He⁺ in a slab of width 12 and in an electric field of 0.02, m = 2: a moment bootstrap for the energy, and which identities to add

An electron moves at distance r from a nucleus of charge 2 fixed at the origin. An electric field of 0.02 is parallel to z. A hard wall confines it to −6 ≤ z ≤ 6. E is the lowest level with angular momentum 2 about the z axis. In atomic units
  H = −∇²/2 + V, with V = z/50 − 2/r.
A large variational calculation gives E ≈ −0.226116 (computed). The task is to prove a lower bound without a basis set.

The configurations are |z| ≤ r with −6 ≤ z ≤ 6. The lowest state is unique and has no nodes beyond those that its symmetry forces, so it is χ times a function of r and z, where χ = (x + iy)². As ∇²χ = 0, ∇²(χf) = χΔf, where Δf = ∇²f + 2∇χ·∇f/χ. Then
  |∇r|² = 1, |∇z|² = 1, ∇r·∇z = z/r, Δr = 6/r, Δz = 0.

Let ψ be the lowest state, ⟨X⟩ the mean of X with weight |ψ|², and g = ∇ ln(ψ/χ). For any function f, ⟨f(H − E)⟩ = 0, which after integrating by parts reads
  ⟨f|g|²/2 + f(V − E) − Δf/4⟩ = 0.
For any vector field Y, integrating by parts gives
  ⟨Y·g + div Y/2⟩ = 0,
where div includes the weight |χ|², so that div(h∇v) = ∇h·∇v + hΔv. Here Y and ∇f must stay bounded near the charges, have no jumps, and grow at most like a power, so that no boundary term is left. The bootstrap keeps a few of these identities, forgets that they come from a wave function, and allows any probability distribution of the configuration and of g that satisfies them. The bound is the lowest energy of any allowed distribution. An identity that this distribution already satisfies can't improve it alone. One that it violates may not either, if other distributions tie with it. To prove a bound, add the identities with multipliers, so that f and Y become sums. Completing the square in g gives
  ⟨f(V − E) − Δf/4 + div Y/2 − |Y|²/(2f)⟩ ≤ 0, provided that f ≥ 0.
So if the function in these brackets is nowhere negative with E₀ in place of E, then (E − E₀)⟨f⟩ ≥ 0, and E ≥ E₀. “Proved” means that this was verified rigorously for all configurations by Bernstein subdivision. Proved bounds are rounded down, and the gaps and their percentages come from the bounds and E as printed. Limits are for ε → 0⁺, and a vanishing probability can still add to a mean that is large there. The distributions are rounded, so they meet even the kept identities only to within about 3% of their terms.

Each round scans a list of 28 simple identities for single additions, taking each f with its matching Y. It also looks for groups, by adding all the identities up to some degree and, if they gain, dropping the least useful in turn. It sets aside additions that gain too little, are numerically doubtful, or would bring more than 6 new identities or 17 in all. Of the rest it keeps the one with the largest estimate of ln(old gap/new gap)/(n + 1), even if another has a better bound. Here n is the number of identities added, and the gap is to the computed E. Any other additions shown are picked afterwards, and only if their bounds are worse and don't nearly tie. The tests on the distributions also come afterwards, and play no part in the choice.

Start with (1) and (2):
  (1) f = 1: ⟨|g|²⟩/2 + ⟨z⟩/50 − 2⟨1/r⟩ − E = 0.
  (2) Y = ∇r: ⟨∇r·g⟩ + 3⟨1/r⟩ = 0.
With f = 1 and Y = 0.67∇r, E ≥ −0.345 is proved, which leaves a gap of 0.12 to the computed E.
The allowed distribution with the lowest energy is about this one (computed), which no wave function has:
  probability 1 at r = 6, z = −6 (at the wall, along −z), with g = −0.67∇r
  probability 0.056ε at r = ε, z = 0 (at the origin, at 90° to +z), with g = −0.67∇r

Round 1. Some of the candidate identities, tested on this distribution with E = −0.345:
  (3) Y = z²∇r: ⟨z²∇r·g⟩ + 4⟨z²/r⟩ = 0.
    Here the left side is −24.1 + 24.0 ≈ −0.1.
  (4) f = z²: ⟨z²|g|²⟩/2 − 1/2 − 2⟨z²/r⟩ + ⟨z³⟩/50 − E⟨z²⟩ = 0.
    Here the left side is 8.1 − 0.5 − 12.0 − 4.3 + 12.4 ≈ 3.7.
  (5) Y = z∇r: ⟨z∇r·g⟩ + 7⟨z/r⟩/2 = 0.
    Here the left side is 4.02 − 3.50 ≈ 0.52.
  (6) Y = ∇z: ⟨∇z·g⟩ = 0.
    Here the left side is 0.670.
  (7) Y = z∇z: ⟨z∇z·g⟩ + 1/2 = 0.
    Here the left side is −4.02 + 0.50 ≈ −3.52.
Adding identities to those kept so far would give (computed):
  (5): E ≥ −0.339
  (6): no gain (meaning under about 1% of what is left to gain)
  (3) and (4): E ≥ −0.276
  (7): no gain
Keep (3) and (4). Leaving one of them out would give, for example (computed):
  (3) alone: no gain
  (4) alone: E ≥ −0.332
With f = 1 + 0.092z² and Y = (0.667 + 0.046z²)∇r, E ≥ −0.276 is proved, which leaves a gap of 0.050.
The allowed distribution with the lowest energy is about this one (computed), which no wave function has:
  probability 0.572 at r = 3.8, z = −0.8 (at 102° to +z), with g = −0.658∇r
  probability 0.3 at r = 6, z = −6 (at the wall, along −z), with g = −0.539∇r
  probability 0.095 at r = 40, z = −6 (at the wall, at 99° to +z), with g = −0.539∇r
  probability 0.033 at r = 1/ε + 0.8, z = −0.8 (far away, at 90° to +z), with g = −0.658∇r

Round 2. Some of the candidate identities, tested on this distribution with E = −0.276:
  (7) as above.
    Here the left side is −1.08 + 0.50 ≈ −0.58.
  (5) as above.
    Here the left side is 1.60 − 1.52 ≈ 0.08.
  (6) as above.
    Here the left side is 0.249.
  (8) f = z: ⟨z|g|²⟩/2 + ⟨z²⟩/50 − 2⟨z/r⟩ − E⟨z⟩ = 0.
    Here the left side is −0.449 + 0.292 + 0.869 − 0.788 ≈ −0.076.
Adding identities to those kept so far would give (computed):
  (7): E ≥ −0.270
  (5): no gain
  (6): E ≥ −0.271
  (5) and (6): E ≥ −0.255
  (5) and (8): E ≥ −0.275
Keep (5) and (6). With f = 1 + 0.017z² and Y = (0.667 + 0.038z + 0.01z²)∇r + 0.198∇z, E ≥ −0.256 is proved, which leaves a gap of 0.030.

Round 3. Some of the candidate identities:
  (9) f = r: ⟨r|g|²⟩/2 − 3⟨1/r⟩/2 − 2 + ⟨rz⟩/50 − E⟨r⟩ = 0.
  (10) Y = r∇r: ⟨r∇r·g⟩ + 7/2 = 0.
  (11) Y = z²∇z: ⟨z²∇z·g⟩ + ⟨z⟩ = 0.
Adding identities to those kept so far would give (computed):
  (7): E ≥ −0.2538
  (9) and (10): E ≥ −0.2536
  (7), (8) and (9): E ≥ −0.2464
  (8): E ≥ −0.2519
  (11): E ≥ −0.2546
Keep (7), (8) and (9). Leaving one of them out would give, for example (computed):
  (8) and (9) alone: E ≥ −0.2515
  (7) and (8) alone: E ≥ −0.2484
With f = 1 + 0.002r + 0.17z + 0.0148z² and Y = (0.679 + 0.145z + 0.013z²)∇r + (0.25 + 0.03z)∇z, E ≥ −0.247 is proved, which leaves a gap of 0.021.

Round 4. Some of the candidate identities:
  (12) f = z³: ⟨z³|g|²⟩/2 − 3⟨z⟩/2 − 2⟨z³/r⟩ + ⟨z⁴⟩/50 − E⟨z³⟩ = 0.
  (13) Y = z³∇z: ⟨z³∇z·g⟩ + 3⟨z²⟩/2 = 0.
  (14) f = r²: ⟨r²|g|²⟩/2 − 7/2 − 2⟨r⟩ + ⟨r²z⟩/50 − E⟨r²⟩ = 0.
  (15) Y = r²∇r: ⟨r²∇r·g⟩ + 4⟨r⟩ = 0.
Adding identities to those kept so far would give (computed):
  (11): E ≥ −0.2422
  (10): no gain
  (12) and (13): E ≥ −0.2389
  (14) and (15): E ≥ −0.2461
Keep (12) and (13). Leaving one of them out would give, for example (computed):
  (12) alone: no gain
  (13) alone: E ≥ −0.2437
With f = 1 − 0.004z − 0.008z² + 0.0017z³ and Y = (0.669 + 0.025z − 0.007z²)∇r + (0.135 − 0.02z + 0.0009z³)∇z, E ≥ −0.2394 is proved, which leaves a gap of 0.013.

Round 5. Some of the candidate identities:
  (16) f = rz: ⟨rz|g|²⟩/2 − 2⟨z/r⟩ − 2⟨z⟩ + ⟨rz²⟩/50 − E⟨rz⟩ = 0.
  (17) Y = rz∇r: ⟨rz∇r·g⟩ + 4⟨z⟩ = 0.
Adding identities to those kept so far would give (computed):
  (11): E ≥ −0.2366
  (16) and (17): no gain
Keep (11). With f = 1 + 0.0002r − 0.006z − 0.01604z² + 0.0015z³ and Y = (0.6674 + 0.025z − 0.0107z²)∇r + (0.144 − 0.024z − 0.0022z² + 0.0007z³)∇z, E ≥ −0.2372 is proved, which leaves a gap of 0.011.
One more round was tried, but did not end in a better proved bound.

With 12 identities, the gap is 9.3% of the first one.